A lower bound worked in full for difluorovinylidene (C₂F₂), (4e, 4o)

The model geometry is planar C2v, with these bond lengths in Å: C1–F1, C1–F2 1.30; C1–C2 1.35. Angle: F1–C1–F2 114°. H is the Coulomb Hamiltonian of 4 electrons in the 4 natural orbitals of a ¹A₁ CASSCF/cc-pVDZ solution, with 13 inner orbitals (7 a₁, 1 a₂, 1 b₁, 4 b₂) kept full.

Orbitals (C2v labels; main atomic weights):
1 (a₁): on C2; C2 2s 66%, C2 2p 34%
2 (b₁): π(C1–C2); C2 2p 53%, C1 2p 43%
3 (b₁): π*(C1–C2); C1 2p 48%, C2 2p 46%
4 (b₂): C2 2p

With E_pq = Σ_σ a†_pσ a_qσ, and leaving out the constant energy of the nuclei and inner orbitals, H = Σ h_pq E_pq + ½ Σ (pq|rs)(E_pq E_rs − δ_qr E_ps). The integrals below, rounded to whole millihartrees (mEh), define this finite model, whose lower bounds say nothing about the continuum. Those not related to them by permutation symmetry are zero.
h₁₁ = −1982, h₂₂ = −1689, h₃₃ = −1404, h₄₄ = −1747, h₂₃ = −252
(11|11) = 642, (22|22) = 476, (33|33) = 514, (44|44) = 633, (11|22) = 413, (11|33) = 438, (11|44) = 593, (22|33) = 481, (22|44) = 430, (33|44) = 444
(12|12) = 39, (13|13) = 56, (14|14) = 118, (23|23) = 145, (24|24) = 15, (34|34) = 17
(11|23) = 142, (12|13) = 45, (22|23) = 9, (23|33) = −2, (23|44) = 128, (24|34) = 15

Enclose its lowest singlet energy E by a trial state and a certificate short enough to check.

Energy bounds are rounded outwards (lower ones down, upper ones up), and floors on eigenvalues and the certificate's constant are rounded down. Gaps come from the printed energies.

The determinant Φ with occupations |2200⟩ has E₀ = 2h₁₁ + 2h₂₂ + (11|11) + (22|22) + 4(11|22) − 2(12|12) = −4650. These orthogonal functions have its spin:
E₃₂²Φ/2, with coupling to Φ (23|23) = 145, lies −2h₂₂ + 2h₃₃ − (22|22) + (33|33) − 4(11|22) + 4(11|33) + 2(12|12) − 2(13|13) = 674 above it
E₄₁²Φ/2, with coupling to Φ (14|14) = 118, lies −2h₁₁ + 2h₄₄ − (11|11) + (44|44) − 4(11|22) + 4(22|44) + 2(12|12) − 2(24|24) = 577 above it
E₃₁²E₄₂²Φ/4, with coupling to Φ 0
E₃₁²Φ/2, with coupling to Φ (13|13) = 56
On Φ and these, H − E₀ has the lower triangle [0; 145, 674; 118, 0, 577; 0, 118, 145, 1237; 56, 39, 17, 15, 1088]. The coefficients 1, −0.2, −0.2, 0.04, −0.04 give E ≤ −4650 − 59.28/1.0832 ≤ −4704.72. Full CI, which is numerically exact, gives E ≤ −4704.806, so the correlation energy E₀ − E is 54.806 mEh.

On 4 electrons, H is a sum over pairs of K = (h + h′)/3 + v, where h and h′ act on the pair's two electrons and v is their repulsion. A singlet has on average 3 singlet and 3 triplet pairs. Each costs at least K's lowest eigenvalue for its spin (the D condition). The normalized pair 11 has 2×(−1982)/3 + 642 = −679.3, and 12 has (−1982 − 1689)/3 + 413 ± 39. Here are K's blocks, as rounded lower triangles, each with a floor on its eigenvalues that was proved by exact elimination.
Singlet 11, 22, 23, 33, 44: [−679.3; 39.0, −650.0; 63.6, −106.1, −405.0; 56.0, 145.0, −121.6, −422.0; 118.0, 15.0, 21.2, 17.0, −531.7] ≥ −771.0
Singlet 12, 13: [−771.7; 103.0, −634.7] ≥ −826.9
Singlet 14: −532.0
Singlet 24, 34: [−700.3; 59.0, −589.3] ≥ −725.9
Triplet 12, 13: [−849.7; 13.0, −746.7] ≥ −851.4
Triplet 14: −768.0
Triplet 23: −695.0
Triplet 24, 34: [−730.3; 29.0, −623.3] ≥ −737.7
So E ≥ −3×826.9 − 3×851.4 = −5034.9, a gap of 602% of the correlation energy.

Holes give the Q condition. The full shell has the Fock elements F₁₁ = −1982 + 642 + 2×413 − 39 + 2×438 − 56 + 2×593 − 118 = 1335, F₂₂ = −1689 + 476 + 2×413 − 39 + 2×481 − 145 + 2×430 − 15 = 1236, F₃₃ = −1404 + 514 + 2×438 − 56 + 2×481 − 145 + 2×444 − 17 = 1618, F₄₄ = −1747 + 633 + 2×593 − 118 + 2×430 − 15 + 2×444 − 17 = 1670 and F₂₃ = 235, and the energy tr(h + F) = −963. Its 4 holes have −F for h and the same repulsion, and form 3 singlet and 3 triplet pairs.
Singlet 11, 22, 23, 33, 44: [−248.0; 39.0, −348.0; 63.6, −98.1, −325.3; 56.0, 145.0, −113.6, −564.7; 118.0, 15.0, 21.2, 17.0, −480.3] ≥ −656.0
Singlet 12, 13: [−405.0; 108.7, −490.3] ≥ −564.5
Singlet 14: at least −290.7
Singlet 24, 34: [−523.7; 64.7, −635.0] ≥ −664.7
Triplet 12, 13: [−483.0; 18.7, −602.3] ≥ −605.2
Triplet 14: at least −526.7
Triplet 23: at least −615.4
Triplet 24, 34: [−553.7; 34.7, −669.0] ≥ −678.7
So E ≥ −963 − 3×664.7 − 3×678.7 = −4993.2, a gap of 526%.

Subtracting squares first does better. Let γ_pq = ⟨E_pq⟩ and Γ_pq,rs = Σ_στ ⟨a†_pσ a†_qτ a_sτ a_rσ⟩ = Γ_qp,sr = Γ_rs,pq in a real state, so that ⟨H⟩ = Σ h_pq γ_pq + ½ Σ (pr|qs) Γ_pq,rs. ‖B‖² is ⟨B†B⟩ summed over any spin components, P†_pq = a†_p↑a†_q↓ + a†_q↑a†_p↓ (one term if p = q), and σ_pq = a†_p σ a_q with Pauli's matrices.
s₁ = ‖P†₁₁ + 0.2P†₄₄ + 0.08P†₂₂ + 0.07P†₃₃‖² = 1.0513 − γ₁₁ − 0.0064γ₂₂ − 0.0049γ₃₃ − 0.04γ₄₄ + 0.5Γ₁₁,₁₁ + 0.0032Γ₂₂,₂₂ + 0.00245Γ₃₃,₃₃ + 0.02Γ₄₄,₄₄ + 0.08Γ₁₁,₂₂ + 0.07Γ₁₁,₃₃ + 0.2Γ₁₁,₄₄ + 0.0056Γ₂₂,₃₃ + 0.016Γ₂₂,₄₄ + 0.014Γ₃₃,₄₄
s₂ = ‖σ₁₁ − 0.46σ₂₃ + 0.1σ₃₂‖² = 3γ₁₁ + 0.03γ₂₂ + 0.6348γ₃₃ − 3Γ₁₁,₁₁ − 0.4432Γ₂₃,₂₃ − 0.2216Γ₂₃,₃₂ + 0.72Γ₁₂,₁₃ + 1.44Γ₁₂,₃₁ + 0.276Γ₂₂,₃₃
s₃ = ‖P†₂₂ − 0.89P†₂₃ + 0.21P†₃₃‖² = 2.6283 − 1.7921γ₂₂ − 0.8362γ₃₃ + 2.1538γ₂₃ + 0.5Γ₂₂,₂₂ + 0.7921Γ₂₃,₂₃ + 0.7921Γ₂₃,₃₂ + 0.02205Γ₃₃,₃₃ − 1.78Γ₂₂,₂₃ + 0.21Γ₂₂,₃₃ − 0.3738Γ₂₃,₃₃
s₄ = ‖σ₃₃ + 0.22σ₂₂ + 0.18σ₄₄‖² = 0.1452γ₂₂ + 3γ₃₃ + 0.0972γ₄₄ − 0.1452Γ₂₂,₂₂ − 0.44Γ₂₃,₂₃ − 0.88Γ₂₃,₃₂ − 0.0792Γ₂₄,₂₄ − 0.1584Γ₂₄,₄₂ − 3Γ₃₃,₃₃ − 0.36Γ₃₄,₃₄ − 0.72Γ₃₄,₄₃ − 0.0972Γ₄₄,₄₄
s₅ = ‖P†₂₃ + 0.99P†₁₁ + 0.19P†₄₄‖² = 3.0162 − 0.9801γ₁₁ − γ₂₂ − γ₃₃ − 0.0361γ₄₄ + 0.49005Γ₁₁,₁₁ + Γ₂₃,₂₃ + Γ₂₃,₃₂ + 0.01805Γ₄₄,₄₄ + 1.98Γ₁₁,₂₃ + 0.1881Γ₁₁,₄₄ + 0.38Γ₂₃,₄₄
s₆ = ‖σ₂₂ + 0.89σ₄₄ − 0.38σ₃₃‖² = 3γ₂₂ + 0.4332γ₃₃ + 2.3763γ₄₄ − 3Γ₂₂,₂₂ + 0.76Γ₂₃,₂₃ + 1.52Γ₂₃,₃₂ − 1.78Γ₂₄,₂₄ − 3.56Γ₂₄,₄₂ − 0.4332Γ₃₃,₃₃ + 0.6764Γ₃₄,₃₄ + 1.3528Γ₃₄,₄₃ − 2.3763Γ₄₄,₄₄
s₇ = ‖P†₂₂ + 0.21P†₃₃ − 0.1P†₁₁ + 0.03P†₄₄‖² = 1.055 − 0.01γ₁₁ − γ₂₂ − 0.0441γ₃₃ − 0.0009γ₄₄ + 0.005Γ₁₁,₁₁ + 0.5Γ₂₂,₂₂ + 0.02205Γ₃₃,₃₃ + 0.00045Γ₄₄,₄₄ − 0.1Γ₁₁,₂₂ − 0.021Γ₁₁,₃₃ − 0.003Γ₁₁,₄₄ + 0.21Γ₂₂,₃₃ + 0.03Γ₂₂,₄₄ + 0.0063Γ₃₃,₄₄
s₈ = ‖σ₄₄ − 0.97σ₂₃ + 0.2σ₃₂‖² = 0.12γ₂₂ + 2.8227γ₃₃ + 3γ₄₄ − 1.9618Γ₂₃,₂₃ − 0.9809Γ₂₃,₃₂ − 3Γ₄₄,₄₄ + 1.164Γ₂₂,₃₃ + 1.54Γ₂₄,₃₄ + 3.08Γ₂₄,₄₃

In ⟨H⟩ − 435s₁ − 62.1s₂ − 99s₃ − 51.3s₄ − 48.6s₅ − 5.3s₆ − 23s₇ − 7s₈, these coefficients change:
constant: −1.0513×435 − 2.6283×99 − 3.0162×48.6 − 1.055×23 ≥ −888.37
γ₁₁: −1982 + 435 − 3×62.1 + 0.9801×48.6 + 0.01×23 ≈ −1685.44
γ₂₂: −1689 + 0.0064×435 − 0.03×62.1 + 1.7921×99 − 0.1452×51.3 + 48.6 − 3×5.3 + 23 − 0.12×7 ≈ −1463.25
γ₃₃: −1404 + 0.0049×435 − 0.6348×62.1 + 0.8362×99 − 3×51.3 + 48.6 − 0.4332×5.3 + 0.0441×23 − 2.8227×7 ≈ −1484.85
γ₄₄: −1747 + 0.04×435 − 0.0972×51.3 + 0.0361×48.6 − 2.3763×5.3 + 0.0009×23 − 3×7 ≈ −1766.41
γ₂₃: −504 − 2.1538×99 ≈ −717.23
Γ₁₁,₁₁: 321 − 0.5×435 + 3×62.1 − 0.49005×48.6 − 0.005×23 ≈ 265.87
Γ₂₂,₂₂: 238 − 0.0032×435 − 0.5×99 + 0.1452×51.3 + 3×5.3 − 0.5×23 ≈ 198.96
Γ₂₃,₂₃: 481 + 0.4432×62.1 − 0.7921×99 + 0.44×51.3 − 48.6 − 0.76×5.3 + 1.9618×7 ≈ 413.78
Γ₂₃,₃₂: 145 + 0.2216×62.1 − 0.7921×99 + 0.88×51.3 − 48.6 − 1.52×5.3 + 0.9809×7 ≈ 75.7
Γ₂₄,₂₄: 430 + 0.0792×51.3 + 1.78×5.3 ≈ 443.5
Γ₂₄,₄₂: 15 + 0.1584×51.3 + 3.56×5.3 ≈ 41.99
Γ₃₃,₃₃: 257 − 0.00245×435 − 0.02205×99 + 3×51.3 + 0.4332×5.3 − 0.02205×23 ≈ 409.44
Γ₃₄,₃₄: 444 + 0.36×51.3 − 0.6764×5.3 ≈ 458.88
Γ₃₄,₄₃: 17 + 0.72×51.3 − 1.3528×5.3 ≈ 46.77
Γ₄₄,₄₄: 316.5 − 0.02×435 + 0.0972×51.3 − 0.01805×48.6 + 2.3763×5.3 − 0.00045×23 + 3×7 ≈ 345.49
Γ₁₁,₂₂: 39 − 0.08×435 + 0.1×23 = 6.5
Γ₁₁,₂₃: 90 − 1.98×48.6 ≈ −6.23
Γ₁₁,₃₃: 56 − 0.07×435 + 0.021×23 ≈ 26.03
Γ₁₁,₄₄: 118 − 0.2×435 − 0.1881×48.6 + 0.003×23 ≈ 21.93
Γ₁₂,₁₃: 284 − 0.72×62.1 ≈ 239.29
Γ₁₂,₃₁: 90 − 1.44×62.1 ≈ 0.58
Γ₂₂,₂₃: 18 + 1.78×99 = 194.22
Γ₂₂,₃₃: 145 − 0.0056×435 − 0.276×62.1 − 0.21×99 − 0.21×23 − 1.164×7 ≈ 91.66
Γ₂₂,₄₄: 15 − 0.016×435 − 0.03×23 = 7.35
Γ₂₃,₃₃: −4 + 0.3738×99 ≈ 33.01
Γ₂₃,₄₄: 30 − 0.38×48.6 ≈ 11.53
Γ₂₄,₃₄: 256 − 1.54×7 = 245.22
Γ₂₄,₄₃: 30 − 3.08×7 = 8.44
Γ₃₃,₄₄: 17 − 0.014×435 − 0.0063×23 ≈ 10.77
Sharing each, unrounded, among its equal moments gives new integrals, and a new K.
Singlet 11, 22, 23, 33, 44: [−591.89; 6.50, −577.59; −4.40, −31.72, −493.22; 26.03, 91.66, −145.71, −171.02; 21.93, 7.35, 8.15, 10.77, −486.62] ≥ −597.66
Singlet 12, 13: [−597.56; 0.39, −562.76] ≥ −597.57
Singlet 14: at least −439.62
Singlet 24, 34: [−591.06; 7.29, −578.10] ≥ −594.34
Triplet 12, 13: [−675.56; −0.18, −674.76] ≥ −675.61
Triplet 14: at least −675.62
Triplet 23: at least −644.62
Triplet 24, 34: [−675.05; −1.15, −671.63] ≥ −675.41
So E ≥ −888.37 − 3×597.66 − 3×675.62 = −4708.21, a gap of 6.2%, and with the short trial state −4708.21 ≤ E ≤ −4704.72.

What each square buys, with the weights optimized afresh each time:
square | E ≥ with those up to it | E ≥ with all but it
s₁ | −4907 | −4865.7
s₂ | −4844.6 | −4889.1
s₃ | −4789.0 | −4803.0
s₄ | −4749.5 | −4731.2
s₅ | −4725.1 | −4736.5
s₆ | −4720.6 | −4722.8
s₇ | −4709.1 | −4717.3
s₈ | −4707.7 | −4709.1

A semidefinite program over all squares of aa, a†a† and a†a (DQG) certifies −4705.645 (a gap of 1.5%, in 0.07 s). Adding T1 and T2′, the sums of two squares of cubic operators whose three-electron terms cancel, gives −4704.808 (within 0.002 mEh).